Two charged anyons with statistics parameter 1/3 in a trap, between two solvable couplings

Two anyons in a plane gain the phase exp(iπα), α = 1/3, on exchange, and their wavefunction vanishes at contact. They have H = ½(p₁² + p₂² + r₁² + r₂²) + V in oscillator units, with V = 15/r at distance r. E is the lowest level with relative angular momentum 2 + α and an unexcited centre of mass.

Bounds are rounded outwards (lower ones down, upper ones up), and λ's fraction of the way between the solvable couplings is rounded down. Relative errors come from the printed numbers.

Write the state as f(r) times the free r^(7/3) exp(−r²/4). On f, H = 13/3 + K + V, and means ⟨…⟩ have the weight r^(17/3) exp(−r²/2). Here Krᵏ = k rᵏ − k(k + 14/3) rᵏ⁻². With V = λ/r and ε = E − 13/3, f = Σcₖrᵏ needs k(k + 14/3)cₖ = λcₖ₋₁ + (k − 2 − ε)cₖ₋₂, with c₀ = 1.

To end at degree 5 the series needs ε = 5, and then c₁ = (3/17)λ, c₂ = −3/8 + (9/680)λ², c₃ = −(147/3128)λ + (9/15640)λ³, c₄ = 27/832 − (1017/406640)λ² + (27/1626560)λ⁴, c₅ = (123399/47170240)λ − (891/11792560)λ³ + (81/235851200)λ⁵ and c₆ = −27/53248 + (18567/232222720)λ² − (189/131256320)λ⁴ + (81/15094476800)λ⁶. The largest zero of c₆, λ ≈ 13.93082, gives the nodeless ground state f ≈ 1 + 2.458r + 2.194r² + 0.9011r³ + 0.1723r⁴ + 0.01237r⁵.

To end at degree 6 the series needs ε = 6, and then c₁ = (3/17)λ, c₂ = −9/20 + (9/680)λ², c₃ = −(453/7820)λ + (9/15640)λ³, c₄ = 27/520 − (153/47840)λ² + (27/1626560)λ⁴, c₅ = (137673/29481400)λ − (2403/23585120)λ³ + (81/235851200)λ⁵, c₆ = −27/16640 + (652491/3773619200)λ² − (1593/754723840)λ⁴ + (81/15094476800)λ⁶ and c₇ = −(363447/4717024000)λ + (239301/71118208000)λ³ − (567/18868096000)λ⁵ + (243/3698146816000)λ⁷. The largest zero of c₇, λ ≈ 17.30193, gives likewise f ≈ 1 + 3.053r + 3.512r² + 1.978r³ + 0.5821r⁴ + 0.08558r⁵ + 0.004946r⁶.

ε(λ) is concave, being a minimum of linear functions, and λ = 15 lies at least 0.31715 of the way from 13.93082 to 17.30193, so ε ≥ 5 + 0.31715 ≥ 5.3171. The two exact states, used as trial states, give the tangents 5 + 1.06918 × 0.305004 ≤ 5.3262 and 6 − 2.30193 × 0.288814 ≤ 5.3352, whose slopes are their means of 1/r. The chord can be rescaled. Give the first problem 0.69 of the relative kinetic energy and 0.646 of the trap, and the second the rest. They use 13.93082(0.69³ × 0.646)^¼ + 17.30193(0.31³ × 0.354)^¼ ≈ 14.9998 of λ, so ε ≥ (25/3)√(0.69 × 0.646) + (28/3)√(0.31 × 0.354) − 10/3 ≥ 5.32216.

At λ = 15 itself, take ε = 5.318, the best from a scan, and stop at degree 6, working with exact coefficients and rounding only for display:
f ≈ 1 + (45/17)r + 2.5791r² + 1.1851r³ + 0.26592r⁴ + 0.025692r⁵ + 0.00054539r⁶
(K + V − 5.318)f ≈ 1.066×10⁻⁵r⁵ + 0.0003720r⁶.
Both are positive, so Barta gives ε ≥ 5.318.
With 5.354 and degree 5:
f ≈ 1 + (45/17)r + 2.5764r² + 1.1792r³ + 0.26095r⁴ + 0.023554r⁵
(K + V − 5.354)f ≈ −7.533×10⁻⁶r⁴ − 0.008338r⁵.
Their signs differ everywhere, so the mean energy is lower and ε ≤ 5.354.

⟨Krᵏ⟩ = 0 and ⟨r⟩ = μ = √2 Γ(23/6)/Γ(10/3) ≈ 2.487298 give ⟨r²⟩ = 20/3, ⟨r³⟩ = (23/3)μ, ⟨r⁴⟩ = 520/9, ⟨r⁵⟩ = (667/9)μ, ⟨r⁶⟩ = 16640/27, ⟨r⁷⟩ = (23345/27)μ and ⟨r⁸⟩ = 632320/81, and so on. So Barta's unrounded f has ⟨f²⟩ ≈ 7627.3, mean 5.318 + 0.005139025 and variance 8.684×10⁻⁶. The series ends at degree 7 with one change of sign at λ ≈ 14.55, where the second level is therefore at least 7, and it rises with λ, so Temple subtracts 8.684×10⁻⁶/(7 − 5.323139025).

Against the estimate ε ≈ 5.32313425 from 14 powers:
method | ε | relative error
chord | ≥ 5.3171 | 0.11%
rescaled chord | ≥ 5.32216 | 0.018%
series of degree 6 | ≥ 5.318 | 0.096%
Temple | ≥ 5.32313384 | 7.7×10⁻⁶%
better tangent | ≤ 5.3262 | 0.058%
series of degree 5 | ≤ 5.354 | 0.58%
mean of Barta's f | ≤ 5.3231391 | 9.1×10⁻⁵%
Hence 9.65646717 ≤ E ≤ 9.6564725.